A Landau-level droplet of six bosons at L = 33 with V₀ and V₂ repulsion: bounds from smaller clusters

Six bosons in the plane are restricted to one Landau level, with orbitals of angular momentum 0, 1, 2, … and total angular momentum L = 33, which leaves 1,729 states. A pair of relative angular momentum m (even) has the energy V_m = 1 at m = 0, 0.5 at m = 2 and 0 beyond. Bound the least interaction energy E.

Bounds are rounded outwards (lower ones down, upper ones up), the certificate's constant down, and the first term of each S(x) up. Gaps come from the printed numbers.

The energy is Σ V_m n_m, where n_m ≥ 0 is the mean number of pairs with that m, so conditions on the n_m bound it from below. The m of the 15 pairs sum to 6/2 times the part of L that isn't in the centre of mass, so Σ m n_m ≤ 6·33/2 = 99, a mean m ≤ 33/5. That allows n₄ = 15, so it gives only E ≥ 0.

The guiding-centre structure factor at wave number √x is a mean square. Averaged over directions, that says S(x) = 3 exp(x/2) + Σ n_m L_m(x) ≥ 0, with Laguerre's L_m. With the first term rounded up, that optimum has S(0.8) ≈ 4.48 + 15·(−0.604) ≈ −4.6. Imposing it at 19 points up to x = 5 gives 0.26, at n₀ ≈ 0.269, n₄ ≈ 10.58, n₁₂ ≈ 0.731 and n₁₄ ≈ 3.42 (rounded afterwards). The rounded certificate is V_m ≥ 0.4624 − 0.0445 m + 0.113 L_m(0.6) + 0.424 L_m(0.7) for m = 0, 2, …, 32, so E ≥ 15·0.4624 − 0.0445·99 − 0.113·4.05 − 0.424·4.26 ≥ 0.26.

Clusters give another bound. Let e_k(M) be the least energy of k particles with angular momentum M. Any k of the six have the same energy per pair as the whole, and a mean internal M ≤ 33(k − 1)/5, so the lower convex hull of e_k over all M ≤ 33 bounds that energy. Only M near the mean are listed, but the hull also takes in the others, bounded by diagonalization or by the hull for k − 1.
k = 3, mean M ≤ 66/5: the bound on e₃(12) is already 0, so there is no gain.
k = 4, mean M ≤ 99/5: for M = 15 to 24, e₄ ≥ 0.9948, 0.5389, 0.5389, 0.5354, 0.5354, 0.1596, 0.1596, 0.1596, 0.1596, 0. The hull rests on M = 16 and 20, so E ≥ (15/6)·[(1/20)·0.5389 + (19/20)·0.1596] ≥ 0.44.
k = 5, mean M ≤ 132/5: for M = 22 to 31, e₅ ≥ 1.3693, 1.2791, 1.141, 0.9999, 0.9999, 0.8189, 0.7822, 0.7822, 0.4755, 0.4755. The hull rests on M = 25 and 30, so E ≥ (15/10)·[(18/25)·0.9999 + (7/25)·0.4755] ≥ 1.27.

From above, the best single configuration, in the orbitals 0² 7³ 12¹ (exponents are occupations), has n₀, n₂, …, n₁₄ ≈ 2.30, 2.40, 4.33, 2.23, 1.08, 0.49, 0.35, 0.69 and, from all its unrounded n_m, E ≤ 3.51. Diagonalization gives 1.04, 1.33, 5.29, 2.11, 1.43, 1.01, 0.97, 0.74 and E ≤ 1.71.
bound | largest matrix | E ≥ | gap/1.71 | time
pairs | 1 | 0.00 | 100% | –
pairs and S(x) | 1 | 0.26 | 85% | 20 ms
k = 3 | 37 | 0.00 | 100% | 20 ms
k = 4 | 169 | 0.44 | 74% | 50 ms
k = 5 | 918 | 1.27 | 26% | 0.7 s

For L = 30 to 35, the best of these methods, rerun at each L, put E in [1.67, 1.96], [1.53, 1.96], [1.40, 1.82], [1.27, 1.71], [1.15, 1.70], [1.02, 1.36].